A nuclear rotor with a frozen quasiparticle at spin 21/2: bounds from sums of squares

A rigid core with rotational constants a_k = 2, 3, 5 carries a fixed angular momentum j = (0, 0, 13/2). Its energy is Σ a_k (S_k − j_k)², less the constant 211.25. On the 22 states of S = 21/2, with [S_x, S_y] = iS_z,
H = 2 S_x² + 3 S_y² + 5 S_z² − 65 S_z.
Bound the lowest eigenvalue E.

Bounds are rounded outwards (lower ones down, upper ones up). Gaps and percentages come from the printed numbers, unless stated otherwise.

A coherent state along the unit vector n has ⟨S_x²⟩ = 105 n_x² + 5.25, so ⟨H⟩ = 210 n_x² + 315 n_y² + 525 n_z² − 682.5 n_z + 52.5. At n = (0, 0, 1), E ≤ −105.00. At the unrounded minimum the curvatures of ⟨H⟩/S are 5.000 and 25.00, so harmonic fluctuations would lower its −105.000 by (√25.00 − √5.000)²/4, to −106.910 (uncertified). With m the projection on the unrounded best n, the states m = 19/2 and 17/2 lie 15.0 and 35.0 above m = 21/2, and |⟨21/2|H|17/2⟩| ≈ 7.25. Mixing m ≥ 17/2 gives E ≤ −106.440, m ≥ 13/2 gives E ≤ −106.555 and m ≥ 5/2 gives E ≤ −106.559.

Berezin–Lieb. H is an integral over coherent-state projectors, which resolve the identity, of a function found by S_x → 11.5 n_x and S_x² → 11.5·12 n_x² − 5.75. So E is at least that function's minimum on the sphere. The function is 276 n_x² + 414 n_y² + 690 n_z² − 747.5 n_z − 57.5. Adding −276 (n² − 1) and completing squares, E ≥ −57.5 + 276 − 373.75²/414 ≥ −118.92.

Real squares. Adding −2 times the Casimir S_x² + S_y² + S_z² = 120.75 gives H − 241.5 = S_y² + 3 S_z² − 65 S_z. Completing each square, E ≥ 241.5 − 32.5²/3 ≥ −110.59. Equality would need the sharp values S_y = 0 and S_z ≈ 10.8, against ΔS_x ΔS_y ≥ |⟨S_z⟩|/2 ≈ 5.4.

Complex squares are positive too, and bring in the commutators:
A = 0.16 S_x + 0.43 iS_y, A†A = 0.0256 S_x² + 0.1849 S_y² − 0.0688 S_z,
B = 3.16 S_z − 32.285, B†B = 9.9856 S_z² − 204.0412 S_z + 1042.321225.
With −1.84 times the Casimir,
H − 222.18 = 0.16 S_x² + 1.16 S_y² + 3.16 S_z² − 65 S_z = A†A/0.16 + B†B/3.16 + r S_y² − 32.285²/3.16,
where r = 1.16 − 0.43²/0.16 ≈ 0.0044 > 0. So E ≥ 222.18 − 32.285²/3.16 ≥ −107.67.

Diagonalization gives E ≤ −106.55973, which is about 1.56 below the best coherent state's −105.000. Gaps are shares of that 1.56. The ground state's unrounded moments give ⟨A†A/0.16⟩ ≈ 0.38, ⟨B†B/3.16⟩ ≈ 0.72 and ⟨r S_y²⟩ ≈ 0.013. The harmonic estimate is too low by 22%. The best sums of squares of polynomials of degree d in the spin give these bounds, beside the (uncertified) moments of their dual solutions. Each row has its own certificate, which isn't printed, so d = 1 can beat the rounded squares above.
d | operators | E ≥ | gap | ⟨S_x²⟩ | ⟨S_y²⟩ | ⟨S_z²⟩ | ⟨S_z⟩ | time
1 | 4 | −107.65782 | 70% | 14.04 | 1.87 | 104.85 | 10.24 | 20 ms
2 | 9 | −106.55993 | 0.013% | 9.39 | 2.90 | 108.47 | 10.41 | 50 ms
3 | 16 | −106.55974 | 0.00064% | 9.38 | 2.90 | 108.47 | 10.41 | 0.2 s
exact | – | −106.55974 | – | 9.38 | 2.90 | 108.47 | 10.41 | –

For other spins, with the linear terms multiplied by S/10.5, the energy, that scale and each method's gap are below. The row S = 21/2 uses the figures above, and the others unrounded ones.
S | E ≤ | scale | Berezin–Lieb | real squares | d = 1 | d = 2
5/2 | −1.34 | 0.156 | 3600% | 713% | 288% | ≤0.01%
5 | −17.77 | 0.517 | 1532% | 398% | 138% | ≤0.01%
21/2 | −106.55 | 1.56 | 792% | 258% | 70% | 0.013%
21 | −476.40 | 3.91 | 528% | 201% | 40% | 0.018%
42 | −2004.07 | 9.08 | 424% | 167% | 22% | 0.016%